Rotational levels of ³⁹K¹⁹⁷Au up to J = 80

For the ¹Σ⁺ state of ³⁹K¹⁹⁷Au, let ρ = r/(2.936 Å) > 0 be the scaled bond length and z = 1 − 1/ρ. At rotational quantum number J, in cm⁻¹,

H_J = 0.06012(−d²/dρ² + J(J + 1)/ρ²) + V, V = 113600z² − 99000z³ − 161000z⁴ − 127000z⁵ + 5800000z⁶.

The constant B = 0.06012 belongs to the reduced mass 32.529 u. V was fitted to CCSD(T)/def2-TZVPP energies from 2.65 to 3.38 Å (rms error 0.5 cm⁻¹ about its unrounded minimum) and made to keep a single well outside that range; the rounded numbers define H_J.

Bound the lowest eigenvalue E(J) for J ≤ 80, and the rotational constant B₀ = 0.06012⟨1/ρ²⟩ of the J = 0 state. All claims are about this model, not about experiment.

Bounds, including the coefficients of linear ones, the range of B₀'s percentage change and any figure marked "at least", are rounded outwards (lower ones down, upper ones up). Gaps and percentages come from the printed numbers.

By Sturm's theorem V ≥ 95600z² for all z < 1. The right side is Kratzer's potential, 95600/ρ² − 191200/ρ + 95600. Its 1/ρ² term joins the centrifugal one, leaving a Coulomb problem at any J. With g = 95600/0.06012 = 1590153.03 and n = ½ + √(g + (J + ½)²),

E(J) ≥ 95600·(1 − g/n²).

At J = 0, n = 1261.512798 and E ≥ 75.7; at J = 80, n = 1264.079549 and E ≥ 463.3. The curve 95000z², also under V and with its own g = 1580172.99, gives a lower bound β on the next level when n is raised by 1.

Trial functions ρ^p exp(−bρ) have rational moments. For J = 0 take p = 1371.65 and b = 1370, so that (2743.3 − k)⟨zᵏ⁺¹⟩ = (3.3 − 2k)⟨zᵏ⟩ + k⟨zᵏ⁻¹⟩ and ⟨z⟩ = 0.00120, ⟨z²⟩ = 0.000365228, ⟨z³⟩ = 7.84×10⁻⁷, ⟨z⁴⟩ = 3.99×10⁻⁷, ⟨z⁵⟩ = 4.61×10⁻¹⁰ and ⟨z⁶⟩ = 7.28×10⁻¹⁰. The kinetic energy is 0.06012·1370²/2742.3 = 41.1477 and ⟨V⟩ = 41.4899 − 0.0777 − 0.0642 − 0.0001 + 0.0042. The sum ε, rounded up below, is an upper bound, and with the variance σ² Temple's lower bound is ε − σ²/(β − ε).

J | Kratzer's bound | p | b | ε | σ² | β | Temple's bound
0 | 75.7 | 1371.65 | 1370 | 82.500 | 2.89 | 226.3 | 82.479
20 | 100.9 | 1372 | 1370 | 107.693 | 2.89 | 251.4 | 107.672
40 | 174.1 | 1372.85 | 1370 | 180.810 | 2.86 | 324.4 | 180.789
60 | 295.0 | 1370.3 | 1366 | 301.662 | 2.91 | 445 | 301.641
80 | 463.3 | 1368.4 | 1362 | 469.943 | 2.95 | 612.9 | 469.921

At J = 80 the gap between the bounds, relative to the rotational energy 387.4, is 1.7% with Kratzer's curve (200 ms) and 0.0057% with Temple's (60 ms, given β). Mixing in the powers ρ^(p−2) to ρ^(p+2) gives [469.936085, 469.936088], or 7.7×10⁻⁷% (4 ms, given β, p and b), and with ρ^(p−4) to ρ^(p+4) the gap is 2.6×10⁻⁷% (5 ms). Those nine functions give 82.493955 ≤ E(0) ≤ 82.493956, 107.687045 ≤ E(20) ≤ 107.687046, 180.803200 ≤ E(40) ≤ 180.803201, 301.655819 ≤ E(60) ≤ 301.655820 and 469.936087 ≤ E(80) ≤ 469.936088.

H_J is linear in λ = J(J + 1), so E is a minimum of linear functions and concave in λ. It lies above the chord from λ = 0 to 6480, and below the line given by the J = 0 trial function, whose ⟨1/ρ²⟩ is 2740²/(2743.3·2742.3). For all 81 values of J at once,

82.493 + 0.0597904λ ≤ E(J) ≤ 82.5 + 0.0599974λ.

At J = 40 (λ = 1640) this reads 180.549256 ≤ E ≤ 180.895736. The chord loses 0.25 there, against 6.7 for Kratzer's curve.

B₀ is the slope at λ = 0, so it lies between the slopes of the chords on either side. The operator is just as well defined for the unphysical λ = ±¼. Thirteen functions give E ≥ 82.4789562918 at λ = −¼, E ≤ 82.4939555275 at 0 and E ≥ 82.5089547590 at ¼, so 0.059996926 ≤ B₀ ≤ 0.059996943. Zero-point motion thus changes the rotational constant of ³⁹K¹⁹⁷Au by −0.2048% to −0.2046%. Dunham's first-order estimate, with ω = 2√(0.06012·113600) and a₁ = −99000/113600 − 2, is B + 3B²(1 + a₁)/ω = 0.059997223, too high by at least 2.8×10⁻⁷.

Concavity also makes the rigid rotor E(0) + B₀λ an upper bound. Its certified excess, beside the usual centrifugal estimate (0.06012²/113600)λ², is:

J | excess | estimate
20 | [0.0056179, 0.0056271] | 0.00561252
40 | [0.085712, 0.085743] | 0.085575
60 | [0.426884, 0.426949] | 0.426208
80 | [1.33794, 1.33806] | 1.33601

At J = 80 the estimate is too low by at least 0.0019.

Gaps and ratios use the printed bounds unless stated. Intermediate decimals and uncertified values are each rounded from full precision.